Sums of squares for the gap of a 4-state chain with a matrix-product ground state

On an infinite chain with the states |0⟩, |1⟩, |2⟩, |3⟩, Ω has amplitudes ⋯A(s₁)A(s₂)⋯, where
A(0) = [[1,0], [0,0]]
A(1) = [[0,0], [1,0]]
A(2) = [[1,−2], [1,0]]
A(3) = [[1,1], [1,1]]
In H = Σhᵢ, each h projects 2 adjacent sites on the kernel of their density matrix in Ω. Bound the bulk gap Δ.

All bounds are rounded outwards (lower ones down, upper ones up). The percentage width comes from the printed bounds.

The entries of A(s₁)A(s₂) give the 2-site states that occur in Ω:
(1,1): |00⟩ + |02⟩ + |03⟩ + |20⟩ − 2|21⟩ − |22⟩ − |23⟩ + |30⟩ + |31⟩ + 2|32⟩ + 2|33⟩
(1,2): −2|02⟩ + |03⟩ − 2|22⟩ − |23⟩ − 2|32⟩ + 2|33⟩
(2,1): |10⟩ + |12⟩ + |13⟩ + |20⟩ + |22⟩ + |23⟩ + |30⟩ + |31⟩ + 2|32⟩ + 2|33⟩
(2,2): −2|12⟩ + |13⟩ − 2|22⟩ + |23⟩ − 2|32⟩ + 2|33⟩
They span 4 of 16 dimensions. Products of length 1 span all 2×2 matrices and 2 sites have exactly 4 zero-energy states. So on any longer stretch those differ only by their end indices, and Ω is the infinite chain's only one. The range of h, split into the parts P that it does not mix, is the orthogonal complement, spanned by these vectors:
P₁: |01⟩
P₂: |11⟩
P₃: |20⟩ − |30⟩; |20⟩ − |31⟩; |00⟩ + |10⟩ − |20⟩; |03⟩ − |13⟩ + |23⟩; |00⟩ − |10⟩ + |20⟩ + |21⟩; |02⟩ + |12⟩ + |20⟩ − |32⟩; |20⟩ − |21⟩ + |22⟩ − |32⟩; |00⟩ − |03⟩ + |12⟩ − |13⟩ − |22⟩ + |23⟩; |00⟩ − |10⟩ + |22⟩ − |30⟩ − |31⟩ + |33⟩; |00⟩ + |03⟩ + |12⟩ + |13⟩ − |22⟩ + |23⟩ − |33⟩

The transfer map E(X) = ΣA(s)XA(s)ᵀ is [[3,−1,−1,5], [2,1,−1,1], [2,−1,1,1], [3,1,1,1]] on X₁₁,X₁₂,X₂₁,X₂₂. From (x − 2)(x − 6)(x² + 2x + 2) = 0 its top eigenvalue is λ = 6, with left eigenvector L = diag(1, 1) and right R = [[28,13], [13,22]]. The next in modulus is 2, so the correlation length is 0.910.

One site has density matrix [[28,0,2,41], [0,28,28,41], [2,28,92,12], [41,41,12,152]]/300. A single mode Σₓe^(ikx)(Oₓ − ⟨O⟩)Ω is orthogonal to Ω, so Δ is at most its energy f/S, where f and S are the Fourier sums over all x of ⟨O₀†HOₓ⟩ and of the connected Cₓ = ⟨O₀†Oₓ⟩. Cₓ and S come from unrounded values. The 9 best distinct bounds from the |s⟩⟨t|, with k the best multiple of π/2 or π/3 for each O:
O | ⟨O⟩ | C₀, C₁, C₂ | f | k | S | Δ ≤
|1⟩⟨1| | 7/75 | 476/5625, −49/5625, 0.00425 | 0.1313 − 0.003807 cos k | π | 329/2925 | 1.21
|2⟩⟨0| | 1/150 | 0.0933, 2/1875, 0.00236 | 0.0755 − 0.0161 cos k | 0 | 0.108 | 0.550
|2⟩⟨1| | 7/75 | 476/5625, −49/5625, 61/15000 | 0.1284 − 0.003746 cos k | π | 131/1170 | 1.19
|2⟩⟨2| | 23/75 | 0.213, 196/5625, −0.00812 | 0.2357 + 0.05265 cos k | π/2 | 0.2292 | 1.03
|2⟩⟨3| | 1/25 | 947/1875, −1/625, 0.0503 | 0.3956 + 0.01626 cos k | π | 783/1300 | 0.630
|3⟩⟨0| | 41/300 | 0.0747, 41/10000, −41/5625 | 0.07469 + 0.0003954 cos k | π/2 | 0.08864 | 0.843
|3⟩⟨1| | 41/300 | 0.0747, 41/10000, 41/10000 | 0.0880 + 0.0113 cos k | 0 | 0.0953 | 1.05
|3⟩⟨2| | 1/25 | 572/1875, −1/625, 0.0503 | 0.2862 − 0.0006319 cos k | 0 | 0.4210 | 0.679
|3⟩⟨3| | 38/75 | 0.250, 152/1875, −19/5625 | 0.2873 + 0.1216 cos k | 0 | 0.4007 | 1.03
Optimizing a plane wave of one tensor B that replaces the A's on 1, 2, 3, 4 sites (12, 48, 192, 768 parameters, 3 s) gives Δ ≤ 0.254, 0.244, 0.243, 0.243 at k = 0.

Lower bounds. Let εₘ be the least nonzero level of m consecutive terms with open ends. Terms more than 1 apart commute, so their products are ≥ 0, and ‖h‖ ≤ 1. Squaring the block and adding its translates, as Knabe did, then gives Δ ≥ (mεₘ − 1)/(m − 1), which no length below makes positive. More flexibly, a semidefinite program makes Σᵢⱼhᵢhⱼ/(m − |i − j|) − γΣhᵢ/m + Y⊗1 − 1⊗Y ≥ 0 on the block, where Y acts on the excited states of m − 1 terms, within each class of strings that they connect. Over all translates Y cancels and only distant products are missing, so H² ≥ γH and Δ ≥ γ.
m | largest matrix | εₘ ≥ | unknowns in Y | γ | seconds
2 | 62 | 0.2601 | 57 | 0.0772 | 0.05
3 | 254 | 0.2419 | 1713 | 0.228 | 4

What mattered at m = 3. Each version of that inequality is limited by a worst block state (uncertified), whose products at distance 0, 1, … add up to about the best γ, in units of its energy. With Y = 0 it has 38, 51, 11% of its energy on successive terms, whereas Y forces equal shares.
version | % of its energy in the leading parts of h | products by distance | γ
Y = 0 | P₃: 91, P₂: 6, P₁: 3 | 1.000, −1.140, 0.019 | none
no products beyond distance 1 | P₃: 92, P₂: 4, P₁: 4 | 1.000, −0.848 | 0.152
full | P₃: 90, P₂: 5, P₁: 5 | 1.000, −0.803, 0.032 | 0.228
The best trial state puts 6, 6, 88% of its energy in P₁, P₂, P₃.

So 0.228 ≤ Δ ≤ 0.243, a width of 6.2% of the upper bound. A ring of 7 sites has gap 0.242 (uncertified).